Moment hierarchy for the spin-1/2 XXZ model in a field on the body-centred tetragonal lattice, J = (0.5, 1), Δ = 0.5, h = 7

Spins 1/2 with Pauli matrices X, Y, Z sit on the infinite body-centred tetragonal lattice (square layers, each over the squares' centres of the last). Its 3D cell has one site (A), and A(0,0,1) is A shifted by (0,0,1) cells. Each cell's six bonds form two symmetry classes:
class 1, J₁ = 0.5: A–A(0,0,1), A–A(1,−1,0) (in a layer, making sheets)
class 2, J₂ = 1: A–A(1,0,0), A–A(0,1,0), A–A(1,0,1), A–A(0,1,1) (between layers, making a connected net)
H = Σ J (XᵢXⱼ + YᵢYⱼ + Δ ZᵢZⱼ) − h Σ Zᵢ counts each bond once, with Δ = 0.5 and h = 7. Bound the ground-state energy per site, e.

Bounds and proved ranges are rounded outwards (lower ends down, upper ends up), and a tiny safety margin can shift even round values. Gaps and percentages come from the printed numbers.

Let t₁, t₂ be the means of ⟨XX + YY⟩ over each class, z₁, z₂ those of ⟨ZZ⟩ over each class and m that of ⟨Z⟩ over the sites. Then e = t₁ + 4t₂ + 0.5 z₁ + 2z₂ − 7m. Averaged over spin rotations about z, a bond has ⟨XX⟩ = ⟨YY⟩ = t/2. Squares give a first bound. Products are symmetrized, so that anticommuting strings cancel, and a string outside H is bounded by ±1.
Call A site 0 and A(0,0,1), A(0,0,−1), A(1,−1,0), A(−1,1,0), A(1,0,0), A(−1,0,0), A(0,1,0), A(0,−1,0), A(1,0,1), A(−1,0,−1), A(0,1,1), A(0,−1,−1) sites 1 to 12, with T₁ = X₀X₁+X₀X₂+X₀X₃+X₀X₄+Y₀Y₁+Y₀Y₂+Y₀Y₃+Y₀Y₄, T₂ = X₀X₅+X₀X₆+X₀X₇+X₀X₈+X₀X₉+X₀X₁₀+X₀X₁₁+X₀X₁₂+Y₀Y₅+Y₀Y₆+Y₀Y₇+Y₀Y₈+Y₀Y₉+Y₀Y₁₀+Y₀Y₁₁+Y₀Y₁₂, T₃ = Z₀Z₁+Z₀Z₂+Z₀Z₃+Z₀Z₄, T₄ = Z₀Z₅+Z₀Z₆+Z₀Z₇+Z₀Z₈+Z₀Z₉+Z₀Z₁₀+Z₀Z₁₁+Z₀Z₁₂ and T₅ = Z₀. For V = −1.314 − 0.036 T₁ − 0.099 T₂ − 0.021 T₃ − 0.056 T₄ + T₅,
  0 ≤ V² = 1.726596 + 0.094608 T₁ + 0.260172 T₂ + 0.055188 T₃ + 0.147168 T₄ − 2.628 T₅ + 0.001296 T₁² + 0.007128 T₁T₂ + 0.001512 T₁T₃ + 0.004032 T₁T₄ − 0.072 T₁T₅ + 0.009801 T₂² + 0.004158 T₂T₃ + 0.011088 T₂T₄ − 0.198 T₂T₅ + 0.000441 T₃² + 0.002352 T₃T₄ − 0.042 T₃T₅ + 0.003136 T₄² − 0.112 T₄T₅ + T₅².
On average T₁ = 4t₁, T₂ = 8t₂, T₃ = 4z₁, T₄ = 8z₂, T₅ = m, T₁² ≤ 32 − 8z₁, T₁T₂ ≤ 32 + 16t₂, T₁T₃ = −4t₁, T₁T₄ = 0, T₁T₅ = 0, T₂² ≤ 96 + 16t₁ − 16z₂, T₂T₃ = 0, T₂T₄ = −8t₂, T₂T₅ = 0, T₃² ≤ 16, T₃T₄ ≤ 16 + 16z₂, T₃T₅ = 4m, T₄² ≤ 48 + 16z₁, T₄T₅ = 8m and T₅² = 1, so 0.5292 t₁ + 2.10672 t₂ + 0.26056 z₁ + 1.05816 z₂ − 3.692 m ≥ −4.132276.
Multiplying by 1.896 gives e ≥ −7.8348 + R, with the remainder R = −0.00337 t₁ + 0.00566 t₂ + 0.00598 z₁ − 0.00628 z₂ + 0.00004 m (rounded away from zero). Since t₁ ≤ 2, t₂ ≥ −2, z₁ ≥ −1, z₂ ≤ 1 and m ≥ −1, R ≥ −0.03036. So e ≥ −7.8652.

Any state bounds e from above. These repeat a unit along the given cell vectors, perhaps with commuting or disjoint gates on top, so that interval arithmetic can evaluate them on the infinite lattice.
optimized unit | repeated by | e ≤
two unentangled spins | (1,1,1) (1,−1,0) (0,0,1) | −5.2272
two spins with 12 commuting gates exp(−iθSᶻSᶻ), one a bond, in local axes | (1,1,1) (1,−1,0) (0,0,1) | −5.3571
one 4-site cluster | (1,1,2) (1,1,0) (1,−1,0) | −5.2627
one 4-site cluster joined by one 4-site gate | (1,1,1) (1,−1,1) (1,−1,−1) | −5.3033

The matrix ⟨P†Q⟩ over any list of operators is positive semidefinite in every state. A ground state averaged over symmetries keeps its energy, so entries can be equated under translations and 16 point operations, and many vanish or coincide by spin symmetries and time reversal. Optimizing over the remaining entries, or moments, is a semidefinite program, whose dual certificate is verified in interval arithmetic. The list is centred on A, with 1 included, and reach is the sum of an operator's sites' distances from the centre, in bonds. For example, with A, A(0,0,1), A(1,0,0), A(0,0,−1) as sites 0 to 3, the matrix's real part includes
P \ Q | X₀ | X₁ | X₂ | iZ₀Y₂ | iZ₀Y₃
X₀ | 1 | (1/2)t₁ | (1/2)t₂ | (1/2)t₂ | (1/2)t₁
X₁ | (1/2)t₁ | 1 | ⟨X₁X₂⟩ | 0 | 0
X₂ | (1/2)t₂ | ⟨X₁X₂⟩ | 1 | −z₂ | 0
iZ₀Y₂ | (1/2)t₂ | 0 | −z₂ | 1 | (1/2)t₂
iZ₀Y₃ | (1/2)t₁ | 0 | 0 | (1/2)t₂ | 1

rung | operators added (how many) | moments | e ≥ | relative gap to −5.3571 | uncertified t₁, t₂, z₁, z₂, m | seconds
1 | X, Y, Z to reach 1 (39); H's own bond strings to reach 1 (36) | 35 | −5.7147 | 6.7% | 0.55, −0.73, 0.34, 0.14, 0.54 | <0.1
2 | X, Y, Z to reach 2 (165); H's own bond strings to reach 2 (108) | 301 | −5.7146 | 6.7% | 0.56, −0.74, 0.34, 0.15, 0.54 | 0.4
3 | other Pauli strings on bonds to reach 2 (216) | 520 | −5.5435 | 3.5% | 0.61, −0.71, 0.31, 0.22, 0.56 | 2
4 | X, Y, Z to reach 3 (441) | 862 | −5.5270 | 3.2% | 0.60, −0.70, 0.32, 0.22, 0.56 | 6

Starting from rung 3's −5.5435, each group of operators is either dropped or extended by one shell:
operators | e ≥ if dropped | next reach (how many) | moments | e ≥ if extended
X, Y, Z | −5.6914 | 3 (441) | 862 | −5.5270
H's own bond strings | −5.5549 | not run | – | –
other Pauli strings on bonds | −5.7146 | not run | – | –
Dropping other Pauli strings on bonds costs most, 0.1711 or 92% of that rung's gap.

Rung 4 raises the −7.8652 worked out above to −5.5270, with a separate certificate that isn't printed. So −5.5270 ≤ e ≤ −5.3571, which is 0.1299 to 0.2998 below the unentangled state's −5.2272. Diagonalizing 15 sites with periods (2,1,1) (2,−2,1) (1,−2,−2) gives an uncertified −4.7300, which the upper bound rules out for the infinite lattice. Minimizing and maximizing a mean under rung 3 and e ≤ −5.3571 bounds it too.
symmetry-averaged mean | rung 4, uncertified | best trial state | proved range
t₁ | 0.603 | 0.635 | 0.239 to 0.827
t₂ | −0.705 | −0.665 | −0.895 to −0.466
z₁ | 0.318 | 0.345 | not run
z₂ | 0.221 | 0.302 | not run
m | 0.559 | 0.587 | 0.386 to 0.735
XX on A–A(1,1,1) (2 steps) | 0.346 | not run | 0.144 to 0.511
XX on A–A(1,−1,1) (2 steps) | 0.337 | not run | 0.095 to 0.480
XX on A–A(2,1,1) (3 steps) | −0.325 | not run | −0.475 to −0.081
XX on A–A(2,−1,−1) (3 steps) | −0.322 | not run | not run

At other values of h, rung 3 and a state with commuting gates, its repeating unit and angles chosen afresh for each row, give these bounds, beside some of the rung's uncertified means:
h | e ≥ | e ≤ | relative gap | m | XX on A–A(1,1,1)
1 | −3.6215 | −3.4069 | 6.3% | 0.08 | 0.49
3 | −3.9434 | −3.7226 | 5.9% | 0.24 | 0.47
5 | −4.5846 | −4.3658 | 5.0% | 0.40 | 0.42
9 | −6.8266 | −6.7233 | 1.5% | 0.73 | 0.24
11 | −8.5001 | −8.4999 | 0.0024% | 0.94 | 0.06
15 | −12.5001 | −12.4999 | 0.0016% | 1.00 | 0.00